Certifying the spin gap of a C₁₂H₁₂ non-Kekulé diradical with one square in the Pariser–Parr–Pople model

The molecule is C₁₂H₁₂, with the SMILES [CH2]C([CH2])=CC1=CC(C(=C)C=C)=C1. Its 12 carbons, numbered in that order, have one π orbital each, and the 12 bonds are 1–2–3, 4–5–6–7–8–9, 10–11, 2–4, 5–12, 7–12 and 8–10. The Hamiltonian is H = −t Σ hᵢⱼ + U Σ nᵢ↑nᵢ↓ + Σ Vᵢⱼ(nᵢ − 1)(nⱼ − 1), where hᵢⱼ = Σσ (c†ᵢσ cⱼσ + h.c.) hops along a bond. Here t = 2.4 eV and U = 11.13 eV. The geometry is idealized as flat, with bonds of 1.4 Å, regular rings, radial bonds from the rings and 120° angles in the chains; 1–2–4–5, 2–4–5–12, 6–7–8–10 and 7–8–10–11 are trans. The last sum has each pair of atoms once. At r Å apart, Vᵢⱼ is the Mataga–Nishimoto form U/(1 + Ur/14.4) rounded to 0.01 eV, which at the shortest distances gives 5.35 eV at 1.40 Å, 4.40 eV at 1.98 Å and 3.87 eV at 2.425 Å.

For 12 π electrons in this finite lattice model, E(S) is the lowest energy with total spin S. Which spin lies lowest, and by how much?

Bounds are rounded outwards (lower ones down, upper ones up). Gaps and ratios come from the rounded numbers.

The Hückel levels are ±5.647, ±4.435, ±3.645, ±1.837, ±0.950 and 0 (twice) eV, so 12 free electrons leave an open shell, with two in the two orbitals at 0 eV. That level is spanned by |1⟩ − |3⟩ and |6⟩ − |12⟩, which share no atom. Atoms 1, 3, 4, 6, 8, 11 and 12 form one sublattice, against five in the other, so Ovchinnikov's rule suggests S = 1. The table has the first four of the seven possible spins.

S | multiplets | free electrons | E(S) ≤ (Lanczos vector)
0 | 226,512 | −33.03 | −19.951
1 | 382,239 | −33.03 | −20.072
2 | 196,625 | −31.13 | −18.943
3 | 44,044 | −27.45 | −16.797

The trial states suggest Δ = E(0) − E(1) ≈ 0.121 eV, but a positive lower bound on Δ needs a lower bound on E(0) above −20.072 eV. We minimize ⟨H⟩ over moments for which ⟨A†B⟩ is a positive semidefinite matrix, and verify the dual solution in interval arithmetic. The sector enters as ⟨A†Z⟩ = 0 for Z = Σnᵢ − 12 and the total Sᶻ − S and S⁺, which annihilate a multiplet's top state. Moments are averaged over particle–hole conjugation. Rung 0 draws A and B from 1, cᵢσ, nᵢ, nᵢ↑nᵢ↓, cᵢ↑cᵢ↓ and the spins Sᵢ, and each later rung adds a family, all together with adjoints, spin-rotated images and i ↔ j.

rung | added | moments | seconds | E(0) ≥ | E(1) ≥ | Δ ≥ | Δ ≤
0 | – | 311 and 552 | 0.3 | −33.028 | −33.028 | −12.956 | 13.077
1 | nᵢ↓cᵢ↑ on the 12 atoms | 408 and 750 | 0.4 | −23.769 | −23.395 | −3.697 | 3.444
2 | c†ᵢσ cⱼσ′ and cᵢσ cⱼσ′ on the 12 bonds | 870 and 1855 | 4.3 | −22.159 | −21.779 | −2.087 | 1.828
3 | Sᶻᵢcⱼ↑ + S⁻ᵢcⱼ↓ on the 12 bonds | 1210 and 2535 | 8.1 | −21.002 | −20.823 | −0.930 | 0.872
4 | nᵢcⱼ↑ on the 12 bonds | 1750 and 3629 | 27 | −20.808 | −20.685 | −0.736 | 0.734

No rung proves Δ > 0: the last leaves 0.857 eV between the bounds on E(0), which is 7.1 times the expected gap. The differences of each rung's two lower bounds, −0.374, −0.380, −0.179 and −0.123 eV from rung 1 on, are only estimates, and rungs 1, 2, 3 and 4 have the sign opposite to the trial states'.

Fixing Sᶻ = 0 alone could never prove this order, since the triplet has such a component too. At rung 2 the bound with no condition on the spin is −22.221 eV, against −22.159 eV for S = 0.

Some uncertified moments at rung 4, beside the trial states', are:

moment | S = 0, optimum | S = 0, trial | S = 1, optimum | S = 1, trial
⟨Sᶻ₁⟩ | 0.000 | 0.000 | 0.284 | 0.317
⟨Sᶻ₂⟩ | 0.000 | 0.000 | −0.071 | −0.097
⟨Sᶻ₃⟩ | 0.000 | 0.000 | 0.281 | 0.314
⟨Sᶻ₄⟩ | 0.000 | 0.000 | 0.091 | 0.125
⟨Sᶻ₅⟩ | 0.000 | 0.000 | −0.042 | −0.094
⟨Sᶻ₆⟩ | 0.000 | 0.000 | 0.228 | 0.282
⟨Sᶻ₇⟩ | 0.000 | 0.000 | −0.036 | −0.107
⟨Sᶻ₈⟩ | 0.000 | 0.000 | 0.010 | 0.036
⟨h₁₂⟩ | 1.095 | 1.147 | 1.095 | 1.127
⟨h₂₃⟩ | 1.098 | 1.159 | 1.100 | 1.136
⟨h₂₄⟩ | 0.881 | 0.683 | 0.871 | 0.767
⟨h₄₅⟩ | 1.280 | 1.389 | 1.246 | 1.315
⟨h₅₆⟩ | 0.771 | 0.689 | 0.791 | 0.726
⟨h₅,₁₂⟩ | 0.771 | 0.688 | 0.790 | 0.725
⟨h₆₇⟩ | 0.961 | 1.023 | 0.951 | 0.983
⟨h₇₈⟩ | 0.844 | 0.704 | 0.852 | 0.726
electrons per orbital at −1.837 | 1.817 | 1.816 | 1.817 | 1.805
electrons per orbital at −0.950 | 1.669 | 1.718 | 1.615 | 1.655
electrons per orbital at 0.000 | 1.000 | 1.000 | 1.000 | 1.000
electrons per orbital at 0.950 | 0.331 | 0.282 | 0.385 | 0.345

For the plain Hubbard model on the same graph, in units of t, the first rungs give these lower bounds on Δ.

model | E(1) ≤ | E(0) ≤ | difference | rung 1 | rung 2 | rung 3
Hubbard, U = 1t | −11.258 | −11.252 | 0.006 | −0.329 | −0.300 | −0.110
Hubbard, U = 2t | −9.233 | −9.207 | 0.026 | −0.709 | −0.644 | −0.228
Hubbard, U = 4t | −6.430 | −6.345 | 0.085 | −1.192 | −1.051 | −0.363